Density-matrix conditions for an open sawtooth chain of 5 triangles in the Hubbard model

The 11 sites have one orbital each, and the 15 bonds are 1–2–3–4–5–6, 1–7, 2–7, 2–8, 3–8, 3–9, 4–9, 4–10, 5–10, 5–11 and 6–11. The Hamiltonian is H = −t Σ hᵢⱼ + U Σ nᵢ↑nᵢ↓, where hᵢⱼ = Σσ (c†ᵢσ cⱼσ + h.c.) hops along a bond. Here t = 1 and U = 3, so energies are in units of t.

We bound E₀, the lowest energy of this finite lattice model with 10 electrons and any spin, by minimizing ⟨H⟩ under conditions that every two-electron density matrix obeys. The dual solutions are verified in interval arithmetic.

Bounds are rounded outwards (lower ones down, upper ones up). Gaps, gains and their percentages come from the printed numbers.

The one-electron levels are −3.027, −2.446, −1.631, −0.797, −0.201, 1 (twice), 1.265, 1.370, 1.594 and 1.872, so 10 free electrons close a shell below a gap of 1.201. The best determinant found, which breaks spin symmetry with |n↑ − n↓| up to 0.46, gives E₀ ≤ −9.330 and a Lanczos vector of spin 0 over 213,444 determinants gives E₀ ≤ −10.750, a correlation energy of 1.420.

Averaged over spin rotations and the eight permutations of the sites that preserve H, the one- and two-electron density matrices have 1046 distinct entries, which fix ⟨H⟩ and are tied by ⟨Σnᵢ⟩ = 10 and ⟨c†c(Σnᵢ − 10)⟩ = 0. Condition D asks for ⟨A†A⟩ ≥ 0 for every combination A of products cc, which gives blocks of 66 singlet and 55 triplet pairs. Alone, it lets all 45 electron pairs take the ground state of two electrons with the one-body terms divided by 9. That energy is at least −0.6193 for a singlet and −0.6081 for a triplet, so E₀ ≥ 45×(−0.6193) = −27.8685. This puts 8.19 electrons in one orbital.

Q does the same for c†c†, and G for c†c less a constant, with 121 charge and 121 spin operators. T1 and T2 ask for ⟨A†A + AA†⟩ ≥ 0 with A made of ccc or of c†cc, in which three-electron terms cancel. Here their terms lie on at most two sites or on one of the 21 connected triples. Symmetry splits the blocks further.

conditions | largest block | seconds | E₀ ≥ | gap/correlation energy
DQ | 27 | 0.8 | −13.203 | 173%
DG | 43 | 2.2 | −11.202 | 32%
DQG | 43 | 2.9 | −11.100 | 25%
DQG + T1 | 54 | 4.4 | −10.968 | 15%
DQG + T2 terms within a bond | 43 | 3.8 | −11.090 | 24%
DQG + T2 terms on any two sites | 119 | 4.7 | −10.957 | 15%
DQG + T1 + T2 | 167 | 6.5 | −10.835 | 6.0%

The optima found violate the missing conditions by these lowest eigenvalues, for A with a unit vector of coefficients over distinct products of spin orbitals.

optimum | Q (singlet, triplet) | G (charge, spin) | T1 (spin ½, 3/2) | T2 (spin ½, 3/2)
D | −3.8, −3.8 | −13, −33 | −3.1, −2.5 | −18, −18
DQ | imposed | −0.36, −0.43 | −0.099, −0.044 | −0.50, −0.44
DG | −0.068, −0.0041 | imposed | −0.030, −0.011 | −0.037, −0.023
DQG | imposed | imposed | −0.018, −0.0090 | −0.036, −0.019
DQG + T1 | imposed | imposed | imposed | −0.014, −0.011

A most violated T2 operator at the DQG optimum has 0.2%, 64.4% and 35.4% of its weight on one, two and three sites. Of the 0.265 that T1 and T2 gain together, T1 alone brings 50% and T2 within bonds 4%. Taking one block out of DQG lowers its unrounded bound by 0.307 for G's spin block, 0.094 for Q's singlets, 0.080 for D's singlets, 0.076 for G's charge block and 0.002 for D's triplets, and by under 0.001 for Q's triplets. Some of the uncertified optimal moments compare with the symmetry-averaged trial state's as follows.

moment | DQ | DQG | all five | trial state
⟨n₁⟩ | 0.878 | 0.871 | 0.880 | 0.878
⟨n₂⟩ | 0.886 | 0.867 | 0.863 | 0.861
⟨n₃⟩ | 0.905 | 0.904 | 0.893 | 0.888
⟨n₈⟩ | 0.964 | 0.984 | 0.982 | 0.988
⟨n₉⟩ | 0.981 | 1.006 | 1.006 | 1.013
⟨n₁↑n₁↓⟩ | 0.029 | 0.079 | 0.087 | 0.088
⟨n₂↑n₂↓⟩ | 0.033 | 0.092 | 0.116 | 0.122
⟨n₃↑n₃↓⟩ | 0.043 | 0.111 | 0.131 | 0.138
⟨n₈↑n₈↓⟩ | 0.063 | 0.126 | 0.137 | 0.148
⟨n₉↑n₉↓⟩ | 0.073 | 0.135 | 0.148 | 0.162
⟨h₁₂⟩ | 0.711 | 0.759 | 0.741 | 0.724
⟨h₁₇⟩ | 1.565 | 1.442 | 1.465 | 1.498
⟨h₂₃⟩ | 0.720 | 0.758 | 0.773 | 0.768
⟨h₂₈⟩ | 1.238 | 1.155 | 1.214 | 1.256
⟨h₃₄⟩ | 0.706 | 0.733 | 0.753 | 0.759
⟨S₁·S₂⟩ | −0.172 | −0.090 | −0.068 | −0.059
⟨S₁·S₇⟩ | −0.980 | −0.419 | −0.429 | −0.441
⟨S₂·S₃⟩ | −0.197 | −0.092 | −0.071 | −0.064
⟨S₂·S₈⟩ | −0.636 | −0.257 | −0.269 | −0.274
natural occupation 4 | 1.905 | 1.841 | 1.845 | 1.851
natural occupation 5 | 1.813 | 1.717 | 1.748 | 1.822
natural occupation 6 | 0.095 | 0.150 | 0.147 | 0.129
natural occupation 7 | 0.095 | 0.150 | 0.147 | 0.129

As the electron number N varies, the first three rungs give these lower bounds.

N | best determinant | trial spin | E₀ ≤ | DQ | DG | DQG | last gap/correlation energy
6 | −11.606 | 0 | −12.238 | −13.097 | −12.329 | −12.306 | 11%
7 | −11.746 | 1/2 | −12.493 | −13.784 | −12.703 | −12.658 | 22%
8 | −11.497 | 0 | −12.491 | −14.169 | −12.757 | −12.694 | 20%
9 | −10.771 | 1/2 | −11.909 | −14.012 | −12.315 | −12.231 | 28%
10 | −9.330 | 0 | −10.750 | −13.203 | −11.202 | −11.100 | 25%
11 | −7.258 | 1/2 | −8.440 | −11.180 | −9.388 | −9.110 | 57%
12 | −5.195 | 1 | −6.112 | −8.315 | −7.108 | −6.642 | 58%